Casimir bounds for Fe₇ as a pair of butterflies sharing a body site

All 7 sites are Fe³⁺ (s = 5/2). H = Σ J Sᵢ·Sⱼ over 10 bonds (model values, cm⁻¹):
J = 10 on 1–2, 1–4, 1–5, 2–3, 2–4, 2–5, 2–6, 2–7, 3–6, 3–7
Bound E₀, the lowest of its 279,936 energies, by splitting H into solvable pieces.

Bounds are rounded outwards (lower ones down, upper ones up). Gaps, the slack and its shares come from the printed numbers.

If H is a sum of pieces, E₀ is at least the sum of their lowest eigenvalues. S(A) sums the spins on the sites A, so S(A)² = Σ s(s+1) + 2Σ Sᵢ·Sⱼ. Two such spins of sizes a and b, coupled to c (written a ⊗ b → c), have S(A)·S(B) = [c(c+1) − a(a+1) − b(b+1)]/2. Images are under the 8 symmetries generated by (6 7), (4 5) and (1 3)(4 6)(5 7).

Minimizing each bond, E₀ ≥ −10×10×(5/2)×(5/2 + 1) = −875. That would need S₂·S(1,3…7) = −6×8.75 = −52.5, below its minimum −40.

A star is a site with some of its neighbours. A linear program shares the couplings among stars:
  10 S₂·S(4,5,6,7) ≥ −10×(5/2)×(10 + 1) = −275
  10 S₁·S(2,4,5) ≥ −10×(5/2)×(15/2 + 1) = −212.5; likewise S₃·S(2,6,7)
So E₀ ≥ −275 − 2×212.5 = −700. No weights do better: ⟨Sᵢ·Sⱼ⟩ = −6.25 on 1–2, 2–3; −7.5 on 1–4, 1–5, 3–6, 3–7; −6.875 on 2–4, 2–5, 2–6, 2–7 obeys all such inequalities at this energy. But it makes S(1,2,4)² = 26.25 + 2×(−6.25 − 7.5 − 6.875) = −15, below its minimum 0.75.

Adding triangles:
  5 S₂·S(4,5,6,7) ≥ −5×(5/2)×(10 + 1) = −137.5
  5 S₁·S(4,5) ≥ −5×(5/2)×(5 + 1) = −75; likewise S₃·S(6,7)
  2.5 S(1,2,4)² ≥ 2.5×(1/2)×(3/2) = 1.875; likewise S(1,2,5)², S(2,3,6)² and S(2,3,7)²
Pairs in several pieces get their full J: 2×5 = 10 on 1–2, 1–4, 2–4 (and pairs equivalent by symmetry). Subtract the squares' s(s+1) terms, 30×8.75 = 262.5. So E₀ ≥ −137.5 − 2×75 + 4×1.875 − 262.5 = −542.5. Bicliques such as S(1,2)·S(4,5) gain nothing.

S(A)², S(B)² and S(A)·S(B) commute, so mixed pieces are solvable too, bonded or not:
  10 S₂·S(1,3…7) + 2.1 S(1,3…7)² is least at 5/2 ⊗ 5 → 5/2: 10×(−15) + 2.1×30 = −87
  −4.2 S(1,4,5)·S(3,6,7) + 1.875 S(1,4,5)² + 1.875 S(3,6,7)² is least at 1/2 ⊗ 1/2 → 1: −4.2×0.25 + 1.875×0.75 + 1.875×0.75 = 1.7625
  2.05 S₁·S(4,5) − 3.975 S(4,5)² is least at 5/2 ⊗ 5 → 5/2: 2.05×(−15) − 3.975×30 = −150 [2 images]
Pairs in several pieces get their full J: 4.2 − 4.2 = 0 on 1–3, 1–6, 4–6; 4.2 + 3.75 + 2.05 = 10 on 1–4; 4.2 + 3.75 − 7.95 = 0 on 4–5 (and pairs equivalent by symmetry). Subtract the squares' s(s+1) terms, 7.95×8.75 = 69.5625. So E₀ ≥ −87 + 1.7625 − 2×150 − 69.5625 = −454.8.

Any state's mean energy bounds E₀ from above. A collinear state with 4, 5, 6, 7 down frustrates 1–2, 2–3 and gives −8×62.5 + 2×62.5 = −375. In a coupled state Sᵢ acts as gᵢS(A) (projection theorem), with g = 1 at first. Joining A to B adds the energy K times the product S(A)·S(B), where K = Σ J gᵢgⱼ over the bonds between them:
  Align S(4,5) to 5: g = 1/2.
  Align S(6,7) to 5: g = 1/2.
  S₁ with S(4,5), 5/2 ⊗ 5 → 5/2: product (8.75 − 8.75 − 30)/2 = −15, K = 2×10×(1/2) = 10, energy −150; g scales by (8.75 − 15)/8.75 = −5/7 and 12/7.
  S₃ with S(6,7), 5/2 ⊗ 5 → 5/2: product (8.75 − 8.75 − 30)/2 = −15, K = 2×10×(1/2) = 10, energy −150; g scales by (8.75 − 15)/8.75 = −5/7 and 12/7.
  S(1,4,5) with S(3,6,7), 5/2 ⊗ 5/2 → 5: product (30 − 8.75 − 8.75)/2 = 6.25, K = 0, energy 0; g scales by 1/2 and 1/2.
  S(1,3…7) with S₂, 5 ⊗ 5/2 → 5/2: product (8.75 − 30 − 8.75)/2 = −15, K = 2×10×(−5/14) + 4×10×(3/7) = 10, energy −150.
So E₀ ≤ −3×150 = −450, with S = 5/2.

method | certified E₀ | relative gap to −450.00
10 bonds | ≥ −875.00 | 94%
+ 69 stars | ≥ −700.00 | 56%
+ 4 triangles | ≥ −542.50 | 21%
+ 2 bicliques | ≥ −542.50 | 21%
4 pieces as above | ≥ −454.80 | 1.1%
best mixed pieces found (<0.1 s) | ≥ −454.63 | 1.0%
SDP, ⟨O†O⟩ ≥ 0 for O linear in the spins (7 moments, <0.1 s) | ≥ −525.01 | 17%
SDP, O quadratic (61 moments, <0.1 s) | ≥ −450.30 | 0.067%
collinear | ≤ −375.00 | 17%
coupled | ≤ −450.00 | 0
matrix-product state (27 multiplets kept, S = 5/2, 0.5 s) | ≤ −449.999 | <0.001%

Uncertified ⟨Sᵢ·Sⱼ⟩, averaged over images, in the matrix-product state (coupled state in brackets): 5.36 (5.36) on 1–2, −7.50 (−7.50) on 1–4, −6.43 (−6.43) on 2–4. The last split's slack, −450 + 454.8 = 4.8, divides among its pieces by how far their means in that state (from unrounded correlations) exceed their minima:
piece | mean | minimum | share with images
−4.2 S(1,4,5)·S(3,6,7) + 1.875 S(1,4,5)² + 1.875 S(3,6,7)² | 6.56 | 1.7625 | 100%
10 S₂·S(1,3…7) + 2.1 S(1,3…7)² | −87 | −87 | 0%
2.05 S₁·S(4,5) − 3.975 S(4,5)² | −150 | −150 | 0%